A one-dimensional cluster A₃BC with contact forces

The real line holds three bosons A of mass 3, one particle B of mass 4 and a fixed centre C. H = Σpᵢ²/2mᵢ + Σgᵢⱼδ(xᵢ − xⱼ) over ten pairs (ħ = 1), where g(AA) = 2, g(AB) = −1, g(AC) = −4 and g(BC) = 1. Is A₃BC stable, and where is the bottom E of its spectrum?

Decimal bounds, including those on the margin of stability, are rounded outwards (lower ones down, upper ones up). Percentages come from the printed bounds.

A pair of reduced mass μ has the cusp exp(−κ|x|), with κ = −μg: κ(AA) = −2 × 3/2 = −3, κ(AB) = 1 × 12/7 = 12/7, κ(AC) = 4 × 3 = 12 and κ(BC) = −1 × 4 = −4. So AB is bound at −½ × 12/7 × 1 = −6/7 and AC is bound at −½ × 12 × 4 = −24.

Share each particle's kinetic energy equally among its attractive pairs (two for A, three for B), which then have reduced masses μ(AB) = 4 and μ(AC) = 6. Dropping the AA and BC repulsion leaves E ≥ −Σμg²/2 = −150.

Barta: E is at least the least Hψ/ψ of any positive ψ. The product ψ of the ten cusps cancels every δ, and decays in each gap at the rate a = Σκ of the pairs spanning it. With vᵢ = −∂ᵢ ln ψ/mᵢ, the ten orderings up to reflection have
ordering | a | v | Hψ/ψ = −Σ½mv² | probability, rounded to sum to 1
AAABC | 54/7, 150/7, 288/7, 32 | −18/7, −32/7, −46/7, 16/7, 0 | −5708/49 | 0.0014
AAACB | 54/7, 150/7, 288/7, 8/7 | −18/7, −32/7, −46/7, 0, 2/7 | −5204/49 | 0.0401
AABAC | 54/7, 150/7, 110/7, 32 | −18/7, −32/7, 10/7, −38/7, 0 | −4388/49 | 0.0037
AABCA | 54/7, 150/7, 110/7, 54/7 | −18/7, −32/7, 10/7, 0, 18/7 | −2708/49 | 0.0156
AACAB | 54/7, 150/7, 38/7, 8/7 | −18/7, −32/7, 0, 10/7, 2/7 | −2180/49 | 0.3038
AACBA | 54/7, 150/7, 38/7, 54/7 | −18/7, −32/7, 0, −4/7, 18/7 | −2540/49 | 0.0450
ABAAC | 54/7, 38/7, 110/7, 32 | −18/7, 4/7, −24/7, −38/7, 0 | −3548/49 | 0.0148
ABACA | 54/7, 38/7, 110/7, 54/7 | −18/7, 4/7, −24/7, 0, 18/7 | −1868/49 | 0.0614
ACAAB | 54/7, 110/7, 38/7, 8/7 | −18/7, 0, 24/7, 10/7, 2/7 | −1508/49 | 0.4143
BAAAC | 8/7, 38/7, 110/7, 32 | −2/7, −10/7, −24/7, −38/7, 0 | −3188/49 | 0.0999
The least value, in AAABC, proves E ≥ −5708/49 ≥ −116.4898. The probabilities go as 1/Πa, and averaging with their unrounded values gives E ≤ −44.1290.

The v need not be a gradient. Squaring ∂ᵢ + mᵢvᵢ proves E ≥ −max Σ½mv² whenever the separation speeds of two neighbours, before and after their exchange, add up to at least −2g: −4 for AA, 2 for AB, 8 for AC and −2 for BC. The centre C keeps v = 0. The optimum rounds to this, with v reversed and negated in mirror images.
ordering | v | Σ½mv²
AAABC | −0.41, −2.41, −4.41, 2.43, 0 | 49.94625
AAACB | −0.89, −2.89, −4.89, 0, 0.43 | 49.95425
AABAC | −1.35, −3.35, 0.35, −4.49, 0 | 50.05265
AABCA | −1.88, −3.88, 1.36, 0, 3.51 | 50.06255
AACAB | −2.07, −4.07, 0, 3.11, 1.47 | 50.10465
AACBA | −2.3, −4.3, 0, −0.64, 3 | 49.9892
ABAAC | −2.24, −0.86, −2.56, −4.56, 0 | 50.0264
ABACA | −2.74, −0.46, −3.7, 0, 3.44 | 49.97
ACAAB | −3.24, 0, 3.93, 1.93, 1.65 | 49.9461
BAAAC | −1.38, −0.76, −2.76, −4.76, 0 | 50.088
In AACAB, for instance, AA has 2 × (−2) = −4, AC has 4.07 + 3.93 = 8 with ACAAB, CA has 3.11 + 4.89 = 8 with AAACB and AB has −1.64 + 3.64 = 2 with AACBA. Hence E ≥ −50.10465.

For an upper bound, let the rate in a gap depend freely on the two groups that it separates: a = 8.3 for A–A₂BC, 4.2 for B–A₃C, 33.6 for C–A₃B, 20.8 for A₂–ABC, 9.7 for AB–A₂C, 19.9 for AC–A₂B and 36.5 for BC–A₃.
ordering | probability, rounded to sum to 1 | v | Σ½mv² | contacts Σga
AAABC | 0.0081 | −83/30, −25/6, −157/30, 0.725, 0 | 79.66 | 16.6 + 41.6 − 36.5 + 33.6 = 55.3
AAACB | 0.0652 | −83/30, −25/6, −157/30, 0, 1.05 | 80.81 | 16.6 + 41.6 − 146 + 4.2 = −83.6
AABAC | 0.0149 | −83/30, −25/6, 0.225, −137/30, 0 | 68.91 | 16.6 − 20.8 − 19.9 − 134.4 = −158.5
AABCA | 0.0605 | −83/30, −25/6, 0.225, 0, 83/30 | 49.11 | 16.6 − 20.8 + 19.9 − 33.2 = −17.5
AACAB | 0.2454 | −83/30, −25/6, 0, 11/6, 1.05 | 44.77 | 16.6 − 83.2 − 38.8 − 4.2 = −109.6
AACBA | 0.1242 | −83/30, −25/6, 0, 0.35, 83/30 | 49.25 | 16.6 − 83.2 + 9.7 − 8.3 = −65.2
ABAAC | 0.0321 | −83/30, −0.35, −3.4, −137/30, 0 | 60.35 | −8.3 − 9.7 + 39.8 − 134.4 = −112.6
ABACA | 0.1298 | −83/30, −0.35, −3.4, 0, 83/30 | 40.55 | −8.3 − 9.7 − 79.6 − 33.2 = −130.8
ACAAB | 0.2565 | −83/30, 0, 3.4, 11/6, 1.05 | 36.07 | −33.2 − 79.6 + 19.4 − 4.2 = −97.6
BAAAC | 0.0633 | −1.05, −11/6, −3.4, −137/30, 0 | 55.87 | −4.2 + 19.4 + 39.8 − 134.4 = −79.4
The unrounded entries give E ≤ −47.0547, and sums of 3, 8 and 24 such functions, with identical particles told apart and then symmetrized, give −47.2401, −47.6450 and −48.0635 (2.4 s).

Against E ≤ −48.0635, relative gaps are 212% for shared kinetic energy, 142% for Barta and 4.1% for the unrounded v, whose bound is −50.0138 (10 ms). Dropping the AA repulsion lowers that to −77.338. Dropping the BC repulsion lowers that to −53.345. Uncertified, the optimum's multipliers (and the trial state) give probability 0.216 (0.250) to AACAB, 0.164 (0.221) to ACAAB and 0.132 (0.134) to ABACA, the trial state's three likeliest orderings, while ⟨δ⟩ is 2.96 (3.44) for AA, 3.20 (2.91) for AB, 9.20 (9.22) for AC and 2.25 (2.70) for BC.

The same bound on the fragments gives thresholds of at least −45.8969 for B + A₃C, at least −40.3878 for A + A₂BC, at least −39.1226 for AB + A₂C, at least −25.4561 for AC + A₂B, at least −24.4224 for A₂ + ABC, at least −1.8355 for C + A₃B and 0 for BC + A₃. So A₃BC is stable, by at least 2.1666, or about 4.5% of |E|.